First hole band in a continuum model of alternately twisted trilayer MoS₂ at 2.5°

Take a moiré period of 7.2 nm and a mass of 0.55 mₑ, rounded so that a wave p = (h, j), in reciprocal vectors 60° apart, costs 70|p|² = 70(h² + hj + j²) meV. Summing over g = (1, 0), (−1, 1), (0, −1), and with illustrative couplings, one valley's holes see −22 Σ cos(g·r + 145°) in layer 1, −44 Σ cos(g·r − 145°) in layer 2 and −22 Σ cos(g·r + 145°) in layer 3. Tunnelling out of layer 2 multiplies by −24 Σ exp(iq·r), over q = (−1/3, −1/3), (2/3, −1/3), (−1/3, 2/3). Bloch vector k has p = k + G + K in layers 1 and 3 and k + G − K in layer 2, with K = (1/3, 1/3). G is any reciprocal vector. With bands E₁(k) ≤ E₂(k) ≤ …, bound the first one's width W and the gap Δ = min E₂ − max E₁, and test whether the band is topological.

Bounds not marked as approximate are rounded outwards (lower ones down, upper ones up), scaled squared distances up and margins down. Percentages and bounds on W and Δ come from the printed numbers.

The potential is at least −119.7 and the tunnelling at most 101.9 in norm, so H ≥ 70|p|² − 221.6. Using that on the waves beyond a cutoff, in the Schur complement, gives a lower matrix to set against Ritz's. At Γ and ±K, combine each wave with its turns by 120°, which takes (1, 0) to (−1, 1), and by 240°, weighted by 1, ωᵐ and ω²ᵐ, with ω = exp(2πi/3). H conserves this rotation index m, and the waves with |p|² ≤ 1/3 give these small matrices:

k | m | layer: diagonal entry | size of coupling | lowest level ≤ | with more waves
Γ | 0 | 1: 70/3 − 22 cos 145° ≈ 41.35; 2: 70/3 − 44 cos 145° ≈ 59.38; 3: 70/3 − 22 cos 145° ≈ 41.35 | 48, 48 | −18.11 | [−21.90, −21.89]
Γ | 1 | 1: 70/3 − 22 cos 265° ≈ 25.25; 2: 70/3 − 44 cos 265° ≈ 27.17; 3: 70/3 − 22 cos 265° ≈ 25.25 | 24, 24 | −7.74 | [−23.05, −23.04]
Γ | 2 | 1: 70/3 − 22 cos 25° ≈ 3.39; 2: 70/3 − 44 cos 25° ≈ −16.54; 3: 70/3 − 22 cos 25° ≈ 3.39 | 24, 24 | −41.94 | [−50.50, −50.49]
K | 0 | 1: 70/3 − 22 cos 145° ≈ 41.35; 2: 0; 3: 70/3 − 22 cos 145° ≈ 41.35 | 24√3, 24√3 | −41.64 | [−55.52, −55.51]
K | 1 | 1: 70/3 − 22 cos 25° ≈ 3.395; 3: 70/3 − 22 cos 25° ≈ 3.395 | 0 | 3.40 | [−20.25, −20.24]
K | 2 | 1: 70/3 − 22 cos 265° ≈ 25.251; 3: 70/3 − 22 cos 265° ≈ 25.251 | 0 | 25.26 | [−12.23, −12.22]
−K | 0 | 1: 0; 2: 70/3 − 44 cos 145° ≈ 59.376; 3: 0 | 24√3, 24√3 | −36.17 | [−41.86, −41.85]
−K | 1 | 2: 70/3 − 44 cos 25° ≈ −16.54 | – | −16.54 | [−47.76, −47.75]
−K | 2 | 2: 70/3 − 44 cos 265° ≈ 27.17 | – | 27.17 | [−9.99, −9.98]

In the whole zone |k| ≤ 1/√3, and one lower matrix serves for all levels below −19 if the omitted waves lie higher:

waves | omitted waves at least | upper − lower for E₁ and E₂ at the corners
36 | 70(√(13/3) − 1/√3)² − 221.6 ≈ −63 | no bound
63 | 70(√(19/3) − 1/√3)² − 221.6 ≈ 42 | up to about 1.2
108 | 70(√(31/3) − 1/√3)² − 221.6 ≈ 265 | up to about 0.0040

The rotations and a mirror with complex conjugation leave 1/6 of the zone, a triangle with corners Γ = (0, 0), K′ = (2/3, −1/3) and K = (1/3, 1/3) (K′ is equivalent to −K). Cut it into cells, and let μ ≤ E₁ be the lower matrix's least eigenvalue. For any point c, μ − 70|k − c|² is concave in k, so its least value at the corners bounds the whole cell. With rounded entries, four triangles give E₁ ≥ −57.86:

corners | μ there | c | 70 × squared distance to c | least difference
Γ, (1/3, −1/6), (1/6, 1/6) | −50.50, −50.46, −52.97 | (0.17, 0.07) | 3.20, 3.09, 0.64 | −53.70
(1/6, 1/6), (1/3, −1/6), K | −52.97, −50.46, −55.52 | (0.33, 0.16) | 1.80, 7.40, 2.15 | −57.86
(1/3, −1/6), (1/2, 0), K | −50.46, −52.65, −55.52 | (0.33, 0.16) | 7.40, 1.92, 2.15 | −57.86
(1/3, −1/6), K′, (1/2, 0) | −50.46, −47.76, −52.65 | (0.45, −0.05) | 2.86, 4.61, 0.53 | −53.32

From above, freeze each cell's lowest state at its centre. Its energy is convex in k, so the corners prove E₁ ≤ −45.07:

corners | frozen state's energy there
Γ, (1/3, −1/6), (1/6, 1/6) | −48.11, −48.75, −50.40
(1/6, 1/6), (1/3, −1/6), K | −52.58, −45.35, −52.56
(1/3, −1/6), (1/2, 0), K | −45.07, −52.25, −52.84
(1/3, −1/6), K′, (1/2, 0) | −48.28, −45.09, −50.20

E₂ is bounded from below like E₁, after adding to the lower matrix a large multiple of the projector on the centre's lowest state, which has rank one. Conversely, E₁ ≤ −55.5124 at K, E₁ ≥ −47.7543 at −K and E₂ ≤ −41.8518 at −K, so Δ ≤ 5.9025 and W ≥ 7.7581. The slack is the distance to that, as a share of it. Now bisect the worst cell repeatedly, each half keeping its parent's bound if that is better. Here the corner values and distances aren't rounded.

triangles, at most | min E₁ ≥ | max E₁ ≤ | min E₂ ≥ | W ≤ | slack | time
4 | −57.73 | −45.07 | −42.71 | 12.66 | 63% | 0.3 s
16 | −55.54 | −47.67 | −41.86 | 7.87 | 1.4% | 1.2 s
64 | −55.5143 | −47.7524 | −41.8529 | 7.7619 | 0.049% | 3.2 s

So 7.7581 ≤ W ≤ 7.7619 and 5.8995 ≤ Δ ≤ 5.9025 meV. The band is isolated, with Δ/W ≥ 0.76, and has m = 2, 0 and 1 at Γ, K and −K. Up to sign, their sum is the Chern number modulo 3, so that is a multiple of 3, perhaps zero.

As the bias (half of which is added to layer 1, and half taken from the last layer) varies from its 0 meV, these are the lowest state's m and the least margin by which it lies below the next:

bias | Γ | K | −K
0 | 2, by 27 | 0, by 35 | 1, by 5.8
5 | 2, by 27 | 0, by 34 | 1, by 5.7
15 | 2, by 27 | 0, by 33 | 1, by 4.8
40 | 2, by 24 | 0, by 24 | 0, by 0.85
80 | 2, by 20 | 0, by 9.2 | 0, by 14

So bands 1 and 2 touch at −K between 15 and 40.